Cutting a C₁₉H₁₃ cation with four hexagons into fragments: lower bounds in the Hubbard model

The neutral parent is C₁₉H₁₃, with the SMILES [CH2]C=C1C=CC2=C3C(=CC4=CC=CC=C42)C=CC=C13. Its 19 carbons, numbered in that order, have one π orbital each, and the 22 bonds are 1–2–…–15, 16–17–18–19, 3–19, 6–15, 7–19, 8–16 and 10–15. The Hamiltonian is H = −t Σ hᵢⱼ + U Σ nᵢ↑nᵢ↓, where hᵢⱼ = Σσ (c†ᵢσ cⱼσ + h.c.) hops along a bond. Here t = 1 and U = 3, so energies are in units of t.

We bound E₀, the lowest energy of this finite lattice model with 18 π electrons, using interacting pieces of at most six atoms.

Bounds are rounded outwards (lower ones down, upper ones up, after a tiny safety margin that can shift even round values), unless marked “about”. Gaps and percentages come from the printed numbers.

From above, the best determinant found, which breaks spin symmetry with |n↑ − n↓| up to 0.70, gives −13.582 and a matrix-product state of bond dimension 200 gives E₀ ≤ −15.922, with a hopping energy of −23.4. For a lower bound, put xᵢ = nᵢ − 1 and qᵢ = xᵢ²/2. Since Σxᵢ = −1, the on-site terms equal 3Σqᵢ − 1.5, and any multiple μ(Σxᵢ + 1) can be subtracted. If H is cut into pieces, E₀ is at least the sum of their lowest eigenvalues, each taken over all electron numbers N and spins S (Anderson's bound).

Start with the bonds. Each term is shared equally among those of the 22 pieces that contain it. Here μ = −2.4, which leaves a constant of 0.9. Like pieces share a row.

piece | how many | N, S | energy ≥
−h₁₂ + 3q₁ + 1.5q₂ + 2.4x₁ + 1.2x₂ | 1 | 1, 1/2 | −1.701
−h₂₃ + 1.5q₂ + q₃ + 1.2x₂ + 0.8x₃ | 9 | 2, 0 | −1.492
−h₃,₁₉ + q₃ + q₁₉ + 0.8(x₃ + x₁₉) | 6 | 2, 0 | −1.562
−h₄₅ + 1.5(q₄ + q₅) + 1.2(x₄ + x₅) | 6 | 1, 1/2 | −1.451

So E₀ ≥ 0.9 − 1.701 − 9×1.492 − 6×1.562 − 6×1.451 = −32.307. The pieces' ground states disagree: ⟨q₄⟩ is 0.181 in {3, 4} but 0.250 in {4, 5} (the trial state has 0.152). Moving a little of a term to the piece where it contributes the higher energy raises the sum.

The next table tunes the shares, then adds a free-electron piece that spans the whole graph (its minimum is −Σ|one-electron levels|), and then lets overlapping pieces trade terms Sᵢ·Sⱼ, xᵢxⱼ and longer hops that cancel in the sum. Each entry has its own tuned μ. A piece that lies inside a larger one is dropped. A linking piece is a bond that those rings miss, with its neighbours if that makes at most six.

pieces | how many | atoms in each | equal | tuned | free piece | trades | gap/hopping energy | seconds
bonds | 22 | 2 | −31.92 | −31.64 | −23.01 | −23.01 | 30% | 5.6
stars (an atom and its neighbours) | 18 | 3–4 | −20.20 | −18.73 | −18.73 | −18.55 | 11% | 7.4
connected triples | 32 | 3 | −22.45 | −21.32 | −20.05 | −19.73 | 16% | 15
hexagons with linking pieces | 5 | 5–6 | −18.96 | −18.67 | −18.21 | −17.94 | 8.6% | 22
connected sets of four | 55 | 4 | −22.51 | −18.37 | −18.37 | −17.87 | 8.3% | 150
bonds with all their neighbours | 21 | 4–6 | −20.18 | −18.03 | −18.03 | −17.29 | 5.8% | 130

For the bonds with all their neighbours, the three steps remove 50%, 0% and 17% of the equal shares' gap. The connected sets of four end above the hexagons with linking pieces, although the latter have up to six atoms. Without the free piece, the tuned bonds do worse than simply dropping U, which gives about −26.06.

Here is a whole certificate on the hexagons with linking pieces, with the shares from the column “free piece” rounded. Here μ = −0.9, which leaves a constant of −0.6. A piece's slack is its mean in the trial state less its bound.

piece | copies | N, S | energy ≥ | slack
−(h₁₂ + h₂₃) − 0.5(h₃₄ + h₃,₁₉) + 3(q₁ + q₂) + 2.2q₃ + 0.5q₄ + 0.6q₁₉ + 0.9(x₁ + x₂) + 0.5x₃ + 0.1(x₄ + x₁₉) | 1 | 5, 1/2 | −2.303 | 0.220
−0.5h₃₄ − 0.3(h₃,₁₉ + h₆₇) − h₄₅ − 0.7h₅₆ − 0.2h₇,₁₉ + 0.8(q₃ + q₇ + q₁₉) + 2.5q₄ + 3q₅ + 1.8q₆ + 0.4(x₃ + x₆) + 0.8x₄ + 0.9x₅ + 0.3(x₇ + x₁₉) | 1 | 5, 1/2 | −2.195 | 0.343
−0.2(h₆₇ + h₇₈ + h₁₀,₁₅) − 0.3h₆,₁₅ − 0.6h₈₉ − 0.7h₉,₁₀ + 1.2q₆ + 0.8q₇ + 1.3(q₈ + q₁₀) + 3q₉ + q₁₅ + 0.4x₆ + 0.2x₇ + 0.3(x₈ + x₁₀ + x₁₅) + 0.9x₉ | 1 | 6, 0 | −1.479 | 0.534
−0.4(h₇₈ + h₇,₁₉) − 0.7(h₈,₁₆ + h₁₈,₁₉) − (h₁₆,₁₇ + h₁₇,₁₈) + 1.4q₇ + 1.7q₈ + 3(q₁₆ + q₁₇ + q₁₈) + 1.6q₁₉ + 0.4x₇ + 0.6x₈ + 0.9(x₁₆ + x₁₇ + x₁₈) + 0.5x₁₉ | 1 | 6, 0 | −2.980 | 0.363
−0.7(h₁₀,₁₁ + h₁₄,₁₅) − 0.4h₁₀,₁₅ − (h₁₁,₁₂ + h₁₂,₁₃) − 0.9h₁₃,₁₄ + 1.7q₁₀ + 3(q₁₁ + q₁₂ + q₁₃ + q₁₄) + 2q₁₅ + 0.6(x₁₀ + x₁₅) + 0.9(x₁₁ + x₁₂ + x₁₃ + x₁₄) | 1 | 6, 0 | −3.282 | 0.277
−0.2h₃,₁₉ − 0.3(h₅₆ + h₈,₁₆ + h₉,₁₀ + h₁₀,₁₁ + h₁₄,₁₅ + h₁₈,₁₉) − 0.5h₆₇ − 0.7h₆,₁₅ − 0.4(h₇₈ + h₇,₁₉ + h₈₉ + h₁₀,₁₅) − 0.1h₁₃,₁₄ + 0.1x₆ | 1 | free | −5.444 | 0.623

So E₀ ≥ −0.6 − 2.303 − 2.195 − 1.479 − 2.980 − 3.282 − 5.444 = −18.283. The slacks add up to 2.360, which is this certificate's gap up to rounding, and 26% of that lies in the free piece. The best entry in the table of all the cuts gives −17.29 ≤ E₀ ≤ −15.922.